The best order of 6 unequal inverse-square repellers in a linear harmonic trap

6 classical particles move on the x axis: 2 of kind A (charge q = 1, trap energy x²), 1 of kind B (charge q = 2, trap energy 0.5x²), 2 of kind C (charge q = 2, trap energy 2x²) and 1 of kind D (charge q = 4, trap energy 1.5x²). A pair at distance r adds qq′/r². Find the order in the ground state, and enclose its energy E₀.

Bounds, including the cost of other orders, are rounded outwards (lower ones down, upper ones up), and the closest rival's energy down and its slack up. Percentages come from the printed bounds.

Clusters first. Write each trap energy as kx²/2. The k total 16, so Lagrange's identity bounds the trap energy below by Σ_pairs kk′r²/32, and each pair can be minimized alone.
pair | number | energy | best r | minimum
AA | 1 | (1/8)r² + 1/r² | 1.682 | 0.7071
AB | 2 | (1/16)r² + 2/r² | 2.378 | 0.7071
AC | 4 | (1/4)r² + 2/r² | 1.682 | 1.4142
AD | 2 | (3/16)r² + 4/r² | 2.149 | 1.7321
BC | 2 | (1/8)r² + 4/r² | 2.378 | 1.4142
BD | 1 | (3/32)r² + 8/r² | 3.039 | 1.7321
CC | 1 | (1/2)r² + 4/r² | 1.682 | 2.8284
CD | 2 | (3/8)r² + 8/r² | 2.149 | 3.4641
So E₀ ≥ 25.55. The sum of a triple's three such pair energies has the minimum (certified as below) AAB 2.397 (×1), ACA 4.123 (×2), AAD 4.845 (×1), ACB 3.873 (×4), BAD 4.470 (×2), ACC 6.715 (×2), ACD 7.481 (×4), BCC 6.249 (×1), BCD 7.000 (×2), CCD 11.301 (×1). Each pair lies in 4 triples, and dividing the total by 4 gives E₀ ≥ 28.70. The 15 clusters of 4, divided by 6, give 31.57. The 6 clusters of 5, divided by 4, give 34.16.

In a fixed order each pair energy is convex in x′ − x, so it lies above its tangent at trial positions, a constant force 2qq′/r³. The particles then decouple. With G the net force on one from the others, minimizing kx²/2 − Gx gives E ≥ E_trial − Σ (kx − G)²/(2k) for that whole order. Take BACCAD at −3.04, −1.77, −0.82, 0.2, 1.08, 2.3. For each later particle, a row gives the distance, the pair energy and the force on that particle.
B₁ | 1.27, 1.24, 1.953 | 2.22, 0.81162, 0.731 | 3.24, 0.38104, 0.235 | 4.12, 0.11782, 0.057 | 5.34, 0.28055, 0.105
A₂ | 0.95, 2.21607, 4.665 | 1.97, 0.51534, 0.523 | 2.85, 0.12311, 0.086 | 4.07, 0.24147, 0.119
C₃ | 1.02, 3.84468, 7.539 | 1.9, 0.55402, 0.583 | 3.12, 0.82183, 0.527
C₄ | 0.88, 2.58264, 5.87 | 2.1, 1.81406, 1.728
A₅ | 1.22, 2.68745, 4.406
particle | G | kx | slack
B₁ | −3.081 | −3.04 | 0.00084
A₂ | −3.44 | −3.54 | 0.0025
C₃ | −3.253 | −3.28 | 9.1×10⁻⁵
C₄ | 0.699 | 0.8 | 0.0013
A₅ | 2.19 | 2.16 | 0.00023
D₆ | 6.885 | 6.9 | 3.8×10⁻⁵
The rows' pair energies sum to 2.83103 + 3.09599 + 5.22053 + 4.3967 + 2.68745, and the trap adds 18.27990. The minimum for BACCAD is therefore in [36.5066, 36.5117].

trial for BACCAD | lower | upper | gap/E₀
equal spacing 1.1 from −3.05, matched to the equilibrium | 26 | 38 | 33%
equilibrium rounded to 0.1 | 35.73 | 36.56 | 2.3%
equilibrium rounded to 0.01 | 36.5066 | 36.5117 | 0.014%
equilibrium rounded to 0.001 | 36.51101 | 36.51123 | 0.00060%
Measured from the final upper bound, the cluster bounds leave 30%, 21%, 14% and 6.4%.

The closest rival, BAACCD, taken at −3.1, −1.85, −1.09, −0.23, 0.79, 2.24, has the unbalanced forces −0.02, −0.083, 0.121, −0.112, 0.086, 0.029, so it can't go below its energy less its slack, 36.712 − 0.009 = 36.703. Certifying all 90 orders (up to reflection) at their equilibria, in interval arithmetic, took 0.2 s. The table has the lowest 14 and the highest two.
rank | order | spacings | E, at least
1 | BACCAD | 1.28, 0.95, 1.02, 0.88, 1.22 | 36.51121
2 | BAACCD | 1.25, 0.76, 0.86, 1.02, 1.45 | 36.712
3 | BACACD | 1.27, 0.94, 0.84, 0.84, 1.44 | 36.906
4 | BCACAD | 1.52, 0.87, 0.84, 0.87, 1.21 | 37.176
5 | BCCAAD | 1.53, 1.05, 0.83, 0.71, 1.19 | 37.262
6 | BCAACD | 1.51, 0.86, 0.68, 0.83, 1.43 | 37.67
7 | AACCDB | 0.83, 0.89, 1.01, 1.34, 1.74 | 38.70
8 | ACCADB | 1.02, 1.03, 0.85, 1.12, 1.73 | 38.87
9 | ACACDB | 1.01, 0.85, 0.83, 1.33, 1.74 | 39.09
10 | ADCCAB | 1.18, 1.29, 1.02, 0.94, 1.28 | 39.17
11 | BDACAC | 1.73, 1.12, 0.85, 0.84, 0.90 | 39.74
12 | ADACCB | 1.17, 1.08, 0.84, 1.05, 1.53 | 39.76
13 | ADCACB | 1.18, 1.28, 0.84, 0.87, 1.51 | 39.84
14 | BDAACC | 1.72, 1.10, 0.69, 0.82, 1.08 | 40.01
89 | CAABDC | 0.85, 0.65, 0.77, 1.16, 1.22 | 52.32
90 | CABDAC | 0.84, 0.78, 1.16, 0.98, 0.87 | 52.54
The first equilibrium's energy is at most 36.51122. So 36.51121 ≤ E₀ ≤ 36.51122, and the ground state is BACCAD. Any inequivalent order costs at least 0.20 more, about 0.55% of E₀.